Raising a lower bound with T1 and T2 operators, a few at a time: 4 electrons in 4 orbitals of FeSi at 5.00 Å

FeSi, with its nuclei 5.00 Å apart along z. We keep 4 electrons in 4 localized ROHF/def2-TZVP orbitals of the triplet, and freeze the other 36. Filled in the mean field: 1 = σ(Fe–Si). Half filled: 2 = p(Si), 3 = d(Fe). Empty: 4 = σ*(Fe–Si).

Let a_p and b_p remove an up and a down electron from orbital p, and E_pq = a_p†a_q + b_p†b_q. Then H = Σ h_pq E_pq + ½ Σ (pq|rs) (E_pq E_rs − δ_qr E_ps) is defined by these rounded integrals, with h_pq = h_qp and (pq|rs) = (qp|rs) = (rs|pq). Any others are set to zero. That can drop small repulsion integrals, apart from their mean field, which we add to h. With that and the rounding, this H is only a model of the active space. Energies are in millihartree.
h11 = −790, h22 = −801, h33 = −940, h44 = −789, h13 = −2, h14 = 27
(11|11) = 210, (11|22) = 216, (11|33) = 195, (11|44) = 205, (22|22) = 357, (22|33) = 103, (22|44) = 200, (33|33) = 854, (33|44) = 250, (44|44) = 214
(12|12) = 10, (13|13) = 2, (14|14) = 87, (24|24) = 9, (34|34) = 5
(11|14) = −33, (22|14) = −100, (33|13) = 2, (33|14) = 103, (33|34) = 6, (44|14) = −11
(12|24) = −9, (13|34) = 3

E₀ is the lowest energy of this finite-basis H for 4 electrons with total spin 1. ⟨H⟩ is linear in the moments γ_pq = ⟨E_pq⟩ and Γ(pq|rs) = ⟨E_pq E_rs⟩ − δ_qr γ_ps, the spin-free one- and two-electron reduced density matrices (RDMs). As H is real, we can take the state to be real, with γ_pq = γ_qp and Γ(pq|rs) = Γ(rs|pq) = Γ(qp|sr). Minimizing ⟨H⟩ over all values of the moments that meet a chosen set of necessary conditions is a semidefinite program, and gives a lower bound (the variational 2-RDM method, or bootstrap).

Our operators are the excitations E_pq, the triplet excitations M_pq = √6 b_p†a_q, the singlet pairs S_pq = b_q a_p + b_p a_q, the triplet pairs T_pq = √6 a_q a_p, the hole pairs S† and T†, and c_p = √2 a_p and c†. The square roots only clear fractions. Averaging a state over all directions of its spin leaves γ and Γ unchanged, so we always do so, for trial states too. Then γ and Γ determine the averages of our operators' products, through ⟨a_p†a_q⟩ = γ_pq/2, ⟨a_p†b_r†b_s a_q⟩ = [2Γ(pq|rs) + Γ(ps|rq)]/6 and ⟨a_p†a_r†a_s a_q⟩ = [Γ(pq|rs) − Γ(ps|rq)]/6, and the same with a and b exchanged.

The N-representability conditions that we impose are:
- Sum rules, two for the number of electrons and one for the total spin: Σ γ_pp = 4, Σ_r Γ(pq|rr) = 3γ_pq and Σ Γ(pq|qp) = −4.
- The square O†O has ⟨O†O⟩ ≥ 0 for every real combination O of the operators in a chosen basis, so that their moment matrix ⟨A†B⟩ is positive semidefinite. It has a block for each type of operator, and the constant 1 counts as type E. Complete blocks give the P (S, T), Q (S†, T†) and G (E, M) conditions.

For a cubic operator O, the three-body terms cancel in the anticommutator {O†, O} = O†O + OO†, which we take as its square. So ⟨{O†, O}⟩ ≥ 0 is one more condition on the same moments (Erdahl). Cubic operators in the basis get blocks of their own, with entries ⟨{A†, B}⟩. The blocks Ec and Ma hold the products E_pq c_r (spin 1/2) and M_pq a_r (spin 3/2), and if complete they give the T2 condition. Sc and Ta hold S_pq c_r (spin 1/2) and T_pq a_r (spin 3/2), and give T1. Not all are independent, as S_pq c_r + S_qr c_p + S_rp c_q = 0.

This H is small enough to diagonalize, so we do that first. To make a trial state, we take the main kets of the exact lowest state, and optimize and round their amplitudes. This trial state, which we don't normalize, gives an upper bound. In its kets, pq creates the singlet pair a_p†b_q† + a_q†b_p†, pp creates a_p†b_p†, and a lone p creates a_p†.
ψ = 100|11 2 3⟩ + 68|23 1 4⟩ − 67|44 2 3⟩ + 11|14 2 3⟩ − 5|12 3 4⟩
Its energy is U ≈ −2264.951. The orbitals hold 1.22, 1.00, 1.00 and 0.78 electrons. By the gap we mean U minus the lower bound, and by a gain or loss a rise or fall of the lower bound. We also use E₀ to judge our progress and decide when to stop.

We start with every linear and quadratic operator in the basis. The bound is then −2266.589.

At each step we look for single operators or small groups that would rule out the current minimizer, and shortlist them, mainly by cheap estimates that use ψ. We try each candidate by solving again, and keep the one that raises the bound most per operator. Those that we show or work through are picked afterwards: the winner, and a sample that favours large gains and violations. Choices are made before rounding, and ties or very near ties are broken arbitrarily. Gains, losses and computed bounds follow from the rounded gaps, so a very small gain or loss shows as zero. Moments, matrix entries, weights and other diagnostics are each rounded from unrounded values, so they can disagree in the last digits, or show as zero when small. Numbers are computed in floating point unless they are called proved. Proved bounds are rounded outwards, and the windows between them come from the printed numbers. By the minimizer we mean the optimal moments, taken near their analytic centre if they aren't unique.

Step 1. The gap is 1.638. We try 22 candidates.
As a check, we then solve for each operator not yet in block Sc, with these gains: S11c2 → 0.000; S11c3 → 0.000; S11c4 → 0.002; S12c3 → 0.000; S12c4 → 0.000; S13c2 → 0.000; S13c4 → 0.007; S14c2 → 0.000; S14c3 → 0.000; S22c1 → 0.312; S22c3 → 0.000; S22c4 → 0.000; S23c1 → 0.000; S23c4 → 0.000; S24c1 → 0.000; S24c3 → 0.000; S33c1 → 0.000; S33c2 → 0.000; S33c4 → 0.591; S34c1 → 0.030; S34c2 → 0.000; S44c1 → 0.000; S44c2 → 0.000; S44c3 → 0.000.
The best of these is also the best of our candidates. We keep S33c4, which takes three electrons from d(Fe) and σ*(Fe–Si).

The dual solution is a certificate: it writes ⟨H⟩ as the bound plus nonnegative terms, such as weighted squares. A term's slack is its value in ψ, so the slacks add up to the gap and show where the bound, or ψ, falls short. In a tight certificate, an operator's square can therefore have a large weight only if the operator nearly annihilates ψ. A certificate's split into squares isn't unique, so squares that we quote in different places can come from different splits. If a square averages to −v at the minimizer, forcing it up to zero should raise the bound by about kv²/2, where k is its stiffness. A new operator often gains more than that, since it allows other squares too. One extra solve gives the stiffness of every square: 1/k = gᵀ(∇²Φ)⁻¹g, where g is the gradient of that average with respect to the independent moments, and Φ = −μ Σ log det is the interior-point solver's barrier, summed over the blocks and scalar inequalities, at the central path's point with μ = gap/200. These estimates can be a poor guide, so we leave them out of a step's table, or its set of worked examples, if that has an estimate far above the gap.

Step 2. The gap is 1.047. We try 22 candidates, and show 10.
Slack in each block or other part of the certificate, leaving out any that rounds to zero: E 0.13, M 0.70, S 0.15, S† 0.07.
(a) The minimizer has Γ(11|44) = 0.03 (0.41 in ψ) and Γ(11|33) = 1.34 (1.22 in ψ). For A = E34c1,
⟨{A†, A}⟩ = 2γ33 − Γ(11|33) + Γ(11|44) + 2Γ(34|43) = −0.24
So O = A has ⟨{O†, O}⟩ = −0.24, against 0.26 in ψ.
Adding E34c1 would give the enlarged matrix the lowest eigenvalue −0.24, whose eigenvector's square has stiffness 2.2, which suggests a gain of 0.063. It gains 0.047.
(b) The minimizer has Γ(14|41) = −0.01 (−0.40 in ψ; coefficient 87 in ⟨H⟩, counting every term with this moment) and Γ(11|44) = 0.03 (0.41 in ψ). For A = S13c4, B = S34c1 and C = S44c3,
⟨{A†, A}⟩ = 4 − 2γ11 − 2γ33 − 2γ44 + 2Γ(11|33) + Γ(11|44) + 2Γ(13|31) + Γ(33|44) = −0.09
⟨{A†, B}⟩ = −2 + γ11 + γ33 + γ44 − Γ(11|33) − Γ(13|31) + Γ(14|41) − Γ(33|44) − Γ(34|43) = 0.18, ⟨{B†, B}⟩ = 4 − 2γ11 − 2γ33 − 2γ44 + Γ(11|33) + Γ(11|44) + 2Γ(33|44) + 2Γ(34|43) = −0.24
⟨{A†, C}⟩ = 2γ14 − 2Γ(13|34) − 2Γ(14|33) − 2Γ(14|44) = 0.92, ⟨{B†, C}⟩ = 2γ14 + 2Γ(13|34) − 2Γ(14|44) = −0.53, ⟨{C†, C}⟩ = 8 − 4γ33 − 8γ44 + 4Γ(33|44) + 4Γ(44|44) = 3.86
So O = A − B − 0.3C has ⟨{O†, O}⟩ = −1.2, against 0.54 in ψ.
Adding S13c4, S34c1 and S44c3 would give eigenvalue −0.58 and stiffness 0.9, so we expect 0.15. They gain 0.365, and separately they gain 0.017, 0.063 and 0.006.
Gains from other candidates: E13c4, E43c4 and E44c3 → 0.180; E21c4 and E24c4 → 0.242; S11c2 and S12c4 → 0.242; S11c2 and S24c1 → 0.239; S11c3, S13c4 and S34c1 → 0.364; S12c4 and S44c2 → 0.242; S24c1 and S44c2 → 0.239; S34c1 → 0.063.
We keep S13c4, S34c1 and S44c3. To see why S34c1 and S44c3 go together, note that S34c1|23 1 4⟩ = 0.5 S44c3|44 2 3⟩ and S34c1|14 2 3⟩ = −0.5 S44c3|44 2 3⟩. In ψ, |23 1 4⟩, |14 2 3⟩ and |44 2 3⟩ have amplitudes 68, 11 and −67, so they cancel in S34c1 + 0.43 S44c3. Its square averages to 0.034 in ψ, against 0.26 for S34c1 alone. The new certificate has S44c3 in the square of S34c1 + 0.54 S44c3 − 0.45 S13c4 − 0.16 S33c4, with weight 1.8, and its cross terms with S44c3 supply 5.5 of the coefficient 6 of Γ(13|34) in ⟨H⟩.

Step 3. The gap is 0.682. We try 22 candidates, and show 10.
Terms with most slack, taking at most one from each block: the square of M14 − 0.55 M33 − 0.5 M11 − 0.46 M44 + … with weight 0.17 has 0.43.
The minimizer has Γ(14|41) = −0.13 (−0.40 in ψ; coefficient 87 in ⟨H⟩) and γ11 = 1.31 (1.22 in ψ). For A = T13a4,
⟨{A†, A}⟩ = 6 − 3γ11 − 3γ33 − 3γ44 + Γ(11|33) + Γ(11|44) − Γ(13|31) − Γ(14|41) + Γ(33|44) − Γ(34|43) = −0.12
So O = A has ⟨{O†, O}⟩ = −0.12, against 0.87 in ψ.
Adding T13a4 would give eigenvalue −0.12 and stiffness 10, so we expect 0.072. It gains 0.052.
Other candidates:
add | lowest eigenvector of the enlarged matrix | eigenvalue −v | eigenvector's square in ψ | k | kv²/2 | gain
E21c3, E23c1, E24c3 | 0.7 E23c1 + 0.6 E24c3 − 0.4 E21c3 | −1.0 | 0.58 | 1.8 | 0.90 | 0.309
E21c3, E23c4 | 0.8 E23c4 + 0.6 E21c3 | −0.75 | 0.50 | 2.5 | 0.70 | 0.244
E21c3, E23c4, E24c3 | 0.7 E23c4 + 0.6 E21c3 − 0.3 E24c3 | −0.94 | 0.54 | 2.0 | 0.88 | 0.310
E23c1, E24c3 | 0.8 E23c1 + 0.5 E24c3 | −0.69 | 0.61 | 2.5 | 0.60 | 0.205
M11a3 | M11a3 | −0.088 | 1.2 | 5.6 | 0.022 | 0.026
M31a4 | M31a4 | −0.12 | 0.87 | 10 | 0.072 | 0.052
S12c3, S23c1, S24c3 | 0.7 S23c1 + 0.6 S24c3 − 0.4 S12c3 | −1.0 | 0.58 | 1.8 | 0.90 | 0.309
S12c3, S23c4 | 0.8 S23c4 + 0.6 S12c3 | −0.75 | 0.50 | 2.5 | 0.70 | 0.244
S23c1, S24c3 | 0.8 S23c1 + 0.5 S24c3 | −0.69 | 0.61 | 2.5 | 0.60 | 0.205
We keep E21c3 and E23c4. Note that E21c3|11 2 3⟩ = −0.5 E23c4|23 1 4⟩. These kets have amplitudes 100 and 68 in ψ, so they cancel in E21c3 + 0.74 E23c4. Its square averages to 0.42 in ψ, against 1.0 for E21c3 alone. The new certificate has E23c4 in the square of E21c3 + 0.71 E23c4, with weight 0.34.

Step 4. The gap is 0.438. We try 23 candidates, and show 10.
Terms with most slack: the square of E21c3 + 0.71 E23c4 with weight 0.34 has 0.14; the square of S24 − 0.73 S12 with weight 7.3 has 0.13.
(a) The minimizer has Γ(12|21) = −0.82 (−0.64 in ψ; coefficient 10 in ⟨H⟩) and Γ(11|44) = 0.26 (0.41 in ψ). For A = E21c4 and B = E21c1,
⟨{A†, A}⟩ = 2γ22 + Γ(11|44) + 2Γ(12|21) − Γ(22|44) = −0.12
⟨{A†, B}⟩ = Γ(11|14) − Γ(12|24) − Γ(14|22) = −0.24, ⟨{B†, B}⟩ = γ22 + Γ(11|11) − Γ(11|22) = 0.74
So O = A + 0.3B has ⟨{O†, O}⟩ = −0.20, against 0.15 in ψ.
Adding E21c1 and E21c4 would give eigenvalue −0.18 and stiffness 6.5, so we expect 0.11. They gain 0.167, and separately they gain 0.000 and 0.018.
(b) The minimizer has Γ(12|21) = −0.82 (−0.64 in ψ; coefficient 10 in ⟨H⟩) and Γ(24|42) = −0.48 (−0.31 in ψ; coefficient 9 in ⟨H⟩). For A = S12c4, B = S24c1 and C = S44c2,
⟨{A†, A}⟩ = 4 − 2γ11 − 2γ22 − 2γ44 + 2Γ(11|22) + Γ(11|44) + 2Γ(12|21) + Γ(22|44) = −0.12
⟨{A†, B}⟩ = −2 + γ11 + γ22 + γ44 − Γ(11|22) − Γ(12|21) + Γ(14|41) − Γ(22|44) − Γ(24|42) = 0.07, ⟨{B†, B}⟩ = 4 − 2γ11 − 2γ22 − 2γ44 + Γ(11|22) + Γ(11|44) + 2Γ(22|44) + 2Γ(24|42) = 0.01
⟨{A†, C}⟩ = 2γ14 − 2Γ(12|24) − 2Γ(14|22) − 2Γ(14|44) = −0.48, ⟨{B†, C}⟩ = 2γ14 + 2Γ(12|24) − 2Γ(14|44) = 0.78, ⟨{C†, C}⟩ = 8 − 4γ22 − 8γ44 + 4Γ(22|44) + 4Γ(44|44) = 2.97
So O = A − B + 0.4C has ⟨{O†, O}⟩ = −0.78, against 0.59 in ψ.
Adding S12c4, S24c1 and S44c2 would give eigenvalue −0.36 and stiffness 1.8, so we expect 0.12. They gain 0.180, and separately they gain 0.018, 0.000 and 0.000.
(c) The minimizer has Γ(12|21) = −0.82 (−0.64 in ψ; coefficient 10 in ⟨H⟩) and Γ(23|32) = −0.38 (−0.19 in ψ; coefficient 0 in ⟨H⟩). For A = E21c3, B = E23c4 and C = E24c3,
⟨{A†, A}⟩ = 2γ22 + Γ(11|33) + 2Γ(12|21) − Γ(22|33) = 0.63
⟨{A†, B}⟩ = −Γ(12|24) + Γ(13|34) = −0.88, ⟨{B†, B}⟩ = 2γ22 − Γ(22|44) + 2Γ(23|32) + Γ(33|44) = 1.24
⟨{A†, C}⟩ = 2Γ(12|24) + Γ(14|33) = 0.63, ⟨{B†, C}⟩ = −γ22 − Γ(23|32) − Γ(24|42) + Γ(34|43) = −0.47, ⟨{C†, C}⟩ = 2γ22 − Γ(22|33) + 2Γ(24|42) + Γ(33|44) = 0.76
So O = A + 0.5B − 0.5C has ⟨{O†, O}⟩ = −0.15, against 0.15 in ψ.
Adding E24c3 would give eigenvalue −0.10 and stiffness 55, so we expect 0.28. It gains 0.066.
Gains from other candidates: E21c4 → 0.018; E23c1 → 0.047; S11c2 and S12c4 → 0.167; S11c2, S12c4 and S24c1 → 0.180; S11c3 → 0.051; S12c4 → 0.018; S12c4 and S44c2 → 0.167.
We keep E21c1 and E21c4. Note that E21c4|23 1 4⟩ = −E21c1|11 2 3⟩ and E21c4|14 2 3⟩ = E21c1|11 2 3⟩. In ψ, |23 1 4⟩, |14 2 3⟩ and |11 2 3⟩ have amplitudes 68, 11 and 100, so they cancel in E21c4 + 0.57 E21c1. Its square averages to 0.038 in ψ, against 0.36 for E21c4 alone. The new certificate has E21c1 in the square of E21c4 + 0.62 E21c1 + …, with weight 1.7.

Step 5. The gap is 0.271. We try 22 candidates, and show 10.
Slack by part: E 0.013, S 0.060, S† 0.002, Ec 0.150, Sc 0.046.
Terms with most slack: the square of E21c3 + 0.92 E23c4 + 0.09 E21c4 + 0.07 E21c1 with weight 0.18 has 0.10; the square of S24 − 0.83 S12 with weight 9.3 has 0.05; the square of S34c1 + 0.53 S44c3 − 0.43 S13c4 − 0.16 S33c4 with weight 1.8 has 0.044.
(a) The minimizer has Γ(13|34) = −0.54 (−0.46 in ψ; coefficient 6 in ⟨H⟩) and Γ(11|44) = 0.33 (0.41 in ψ). For A = S13c4, B = S44c3 and C = S11c3,
⟨{A†, A}⟩ = 4 − 2γ11 − 2γ33 − 2γ44 + 2Γ(11|33) + Γ(11|44) + 2Γ(13|31) + Γ(33|44) = 0.527
⟨{A†, B}⟩ = 2γ14 − 2Γ(13|34) − 2Γ(14|33) − 2Γ(14|44) = 1.188, ⟨{B†, B}⟩ = 8 − 4γ33 − 8γ44 + 4Γ(33|44) + 4Γ(44|44) = 2.68
⟨{A†, C}⟩ = 2γ14 − 2Γ(11|14) + 2Γ(13|34) = −1.188, ⟨{B†, C}⟩ = 4Γ(14|14) = −2.48, ⟨{C†, C}⟩ = 8 − 8γ11 − 4γ33 + 4Γ(11|11) + 4Γ(11|33) = 2.68
So O = A − 0.23B + 0.2C has ⟨{O†, O}⟩ = −0.018, against 0.0005 in ψ.
Adding S11c3 gains 0.053.
(b) The minimizer has Γ(23|32) = −0.45 (−0.19 in ψ; coefficient 0 in ⟨H⟩). For A = E21c3, B = E23c4 and C = E24c3,
⟨{A†, A}⟩ = 2γ22 + Γ(11|33) + 2Γ(12|21) − Γ(22|33) = 0.93
⟨{A†, B}⟩ = −Γ(12|24) + Γ(13|34) = −1.01, ⟨{B†, B}⟩ = 2γ22 − Γ(22|44) + 2Γ(23|32) + Γ(33|44) = 1.10
⟨{A†, C}⟩ = 2Γ(12|24) + Γ(14|33) = 0.96, ⟨{B†, C}⟩ = −γ22 − Γ(23|32) − Γ(24|42) + Γ(34|43) = −0.59, ⟨{C†, C}⟩ = 2γ22 − Γ(22|33) + 2Γ(24|42) + Γ(33|44) = 1.08
So O = A + 0.6B − 0.5C has ⟨{O†, O}⟩ = −0.22, against 0.23 in ψ.
Adding E24c3 gains 0.071.
(c) The minimizer has γ11 = 1.256 (1.224 in ψ). For A = S33c1 and B = S34c1,
⟨{A†, A}⟩ = 8 − 4γ11 − 8γ33 + 4Γ(11|33) + 4Γ(33|33) = 0.00004
⟨{A†, B}⟩ = −4γ34 + 2Γ(11|34) + 4Γ(33|34) = −0.0128, ⟨{B†, B}⟩ = 4 − 2γ11 − 2γ33 − 2γ44 + Γ(11|33) + Γ(11|44) + 2Γ(33|44) + 2Γ(34|43) = 0.32
So O = A + 0.04B has ⟨{O†, O}⟩ = −0.00047, against 0.00042 in ψ.
Adding S33c1 gains 0.005.
Gains from other candidates: E23c1 → 0.057; E24c4 → 0.018; E31c2, E32c1 and E34c2 → 0.057; E31c2, E32c4 and E34c2 → 0.050; S11c4 → 0.001; S12c3, S23c1 and S24c3 → 0.075; S12c3, S23c4 and S24c3 → 0.071.
We keep E24c3, which takes two electrons from d(Fe) and σ*(Fe–Si) and puts one into p(Si).

Step 6. The gap is 0.200. We try 22 candidates, and show 12.
Terms with most slack: the square of E21c4 + 0.61 E21c1 + 0.03 E21c3 + … with weight 1.7 has 0.05; the square of S24 − 0.83 S12 with weight 8.6 has 0.05; the square of S34c1 + 0.52 S44c3 − 0.42 S13c4 − 0.17 S33c4 with weight 1.9 has 0.045.
(a) The minimizer has Γ(13|34) = −0.51 (−0.46 in ψ; coefficient 6 in ⟨H⟩) and Γ(11|44) = 0.36 (0.41 in ψ). For A = E31c4, B = E34c4 and C = E31c1,
⟨{A†, A}⟩ = 2γ33 + Γ(11|44) + 2Γ(13|31) − Γ(33|44) = 0.491
⟨{A†, B}⟩ = Γ(13|34) + Γ(14|44) = −0.559, ⟨{B†, B}⟩ = γ33 − Γ(33|44) + Γ(44|44) = 0.638
⟨{A†, C}⟩ = Γ(11|14) − Γ(13|34) − Γ(14|33) = 0.559, ⟨{B†, C}⟩ = Γ(14|14) = −0.589, ⟨{C†, C}⟩ = γ33 + Γ(11|11) − Γ(11|33) = 0.64
So O = A + 0.5B − 0.45C has ⟨{O†, O}⟩ = −0.017, against 0.0024 in ψ.
Adding E31c1, E31c4 and E34c4 would give eigenvalue −0.013 and stiffness 1900, so we expect 0.16. They gain 0.049, though none of them helps alone.
(b) The minimizer has Γ(13|34) = −0.51 (−0.46 in ψ; coefficient 6 in ⟨H⟩) and Γ(11|44) = 0.36 (0.41 in ψ). For A = S13c4, B = S44c3 and C = S11c3,
⟨{A†, A}⟩ = 4 − 2γ11 − 2γ33 − 2γ44 + 2Γ(11|33) + Γ(11|44) + 2Γ(13|31) + Γ(33|44) = 0.491
⟨{A†, B}⟩ = 2γ14 − 2Γ(13|34) − 2Γ(14|33) − 2Γ(14|44) = 1.119, ⟨{B†, B}⟩ = 8 − 4γ33 − 8γ44 + 4Γ(33|44) + 4Γ(44|44) = 2.55
⟨{A†, C}⟩ = 2γ14 − 2Γ(11|14) + 2Γ(13|34) = −1.119, ⟨{B†, C}⟩ = 4Γ(14|14) = −2.36, ⟨{C†, C}⟩ = 8 − 8γ11 − 4γ33 + 4Γ(11|11) + 4Γ(11|33) = 2.55
So O = A − 0.23B + 0.2C has ⟨{O†, O}⟩ = −0.017, against 0.0005 in ψ.
Adding S11c3 would give eigenvalue −0.027 and stiffness 550, so we expect 0.20. It gains 0.050.
(c) The minimizer has Γ(24|42) = −0.37 (−0.31 in ψ; coefficient 9 in ⟨H⟩) and γ11 = 1.244 (1.224 in ψ). For A = S24c1 and B = S11c2,
⟨{A†, A}⟩ = 4 − 2γ11 − 2γ22 − 2γ44 + Γ(11|22) + Γ(11|44) + 2Γ(22|44) + 2Γ(24|42) = 0.372
⟨{A†, B}⟩ = 2γ14 − 2Γ(11|14) − 2Γ(12|24) − 2Γ(14|22) = −1.026, ⟨{B†, B}⟩ = 8 − 8γ11 − 4γ22 + 4Γ(11|11) + 4Γ(11|22) = 2.55
So O = A + 0.4B has ⟨{O†, O}⟩ = −0.041, against 0.038 in ψ.
Adding S11c2 and S24c1 would give eigenvalue −0.035 and stiffness 20, so we expect 0.012. They gain 0.014, though neither helps alone.
Gains from other candidates: E23c1 → 0.006; E24c1 → 0.015; E24c1 and E24c4 → 0.096; E24c4 → 0.015; E31c1, E34c1 and E34c4 → 0.034; S11c2, S24c1 and S44c2 → 0.054; S11c4 → 0.000; S24c1 and S44c2 → 0.014; S33c1 → 0.004.
We keep S11c3, which takes three electrons from σ(Fe–Si) and d(Fe). Note that S13c4|23 1 4⟩ = −0.5 S11c3|11 2 3⟩ and S13c4|14 2 3⟩ = −0.5 S11c3|11 2 3⟩. In ψ, |23 1 4⟩, |14 2 3⟩ and |11 2 3⟩ have amplitudes 68, 11 and 100, so they cancel in S13c4 + 0.4 S11c3. Its square averages to 0.018 in ψ, against 0.45 for S13c4 alone. The new certificate has S11c3 in the square of S34c1 − 0.9 S13c4 − 0.37 S11c3 + 0.37 S44c3 + …, with weight 1.0, and its cross terms with S11c3 supply 2.8 of the coefficient 6 of Γ(13|34) in ⟨H⟩.

Step 7. The gap is 0.150. We try 22 candidates, and show 6.
add | eigenvector | −v | in ψ | k | kv²/2 | gain
E24c1 | 0.7 E24c1 − 0.7 E21c1 − 0.2 E21c4 + 0.04 E21c3 + … | −0.026 | 0.034 | 31 | 0.010 | 0.015
E24c1, E24c4 | 0.8 E24c1 − 0.4 E21c1 + 0.4 E24c4 − 0.3 E21c4 + … | −0.049 | 0.026 | 23 | 0.028 | 0.095
S11c2, S24c1, S44c2 | S24c1 + 0.2 S11c2 − 0.2 S44c2 | −0.052 | 0.016 | 20 | 0.027 | 0.053
S11c4 | 0.8 S11c4 + 0.6 S13c4 − 0.2 S34c1 − 0.2 S44c3 + … | −0.0014 | 0.00029 | 75 | <0.001 | 0.001
S14c2, S24c1, S44c2 | 0.9 S24c1 − 0.4 S44c2 − 0.4 S14c2 | −0.042 | 0.031 | 14 | 0.012 | 0.015
S24c1, S44c2 | 0.9 S24c1 − 0.4 S44c2 | −0.035 | 0.034 | 20 | 0.012 | 0.014
We keep E24c1 and E24c4. Note that E24c1|23 1 4⟩ = E24c4|44 2 3⟩ and E24c1|14 2 3⟩ = E24c4|44 2 3⟩. In ψ, |23 1 4⟩, |14 2 3⟩ and |44 2 3⟩ have amplitudes 68, 11 and −67, so they cancel in E24c1 + 1.2 E24c4. Its square averages to 0.053 in ψ, against 0.57 for E24c1 alone. The new certificate has E24c4 in the square of E24c1 − 0.79 E21c1 + 0.79 E24c4 − 0.69 E21c4 + …, with weight 3.0, and its cross terms with E24c4 supply −8.1 of the coefficient −18 of Γ(12|24) in ⟨H⟩.

With 12 operators added, the bound is −2265.006 and the gap is 0.055. We stop here, because little is left to gain in this way.

To judge what completing one block would gain, we can add up kv²/2 over the negative eigenvectors that it would have at the last minimizer:
block | lowest eigenvalue | Σ kv²/2 | gain
Ec | −0.022 | 0.12 | 0.026
Ma | 0.68 | 0 | 0.000
Sc | −0.029 | 0.022 | 0.015
Ta | 0.70 | 0 | 0.000
Completing every cubic block would leave a gap of 0.029.

To see which of the first 6 choices still matter, we take each out of the final basis in turn:
operators | gain when added | loss if removed now
S33c4 | 0.591 | 0.547
S13c4, S34c1, S44c3 | 0.365 | 0.518
E21c3, E23c4 | 0.244 | 0.228
E21c1, E21c4 | 0.167 | 0.097
E24c3 | 0.071 | 0.065
S11c3 | 0.050 | 0.049

The sum-of-squares certificate for the conditions that we chose, rounded to rational numbers and verified in exact arithmetic, proves E₀ ≥ −2265.007. These are some of its main squares:
weight | operator | slack
322 | E33 + 0.37 E14 + 0.36 E44 − 1.66 + … | 0.011
8.4 | S14 + 0.93 S44 + 0.54 S11 + 0.23 S22 + … | 0.0004
6.6 | E21c4 + 0.3 E24c1 + 0.26 E21c1 − 0.25 E24c4 + … | 0.001
5.7 | E24c1 − 0.51 E21c1 + 0.51 E24c4 + … | 0.002
1.9 | S34c1 − 0.42 S13c4 − 0.27 S11c3 + 0.27 S44c3 | 0.0002
0.53 | E21c3 − 0.7 E24c3 + 0.25 E23c4 − 0.05 E24c4 + … | 0.025

With the trial state, we have proved −2265.007 ≤ E₀ ≤ −2264.951, a window of 0.056. Our earlier diagonalization gave E₀ ≈ −2264.974, so the lower bound is off by 0.033 and the upper by 0.023.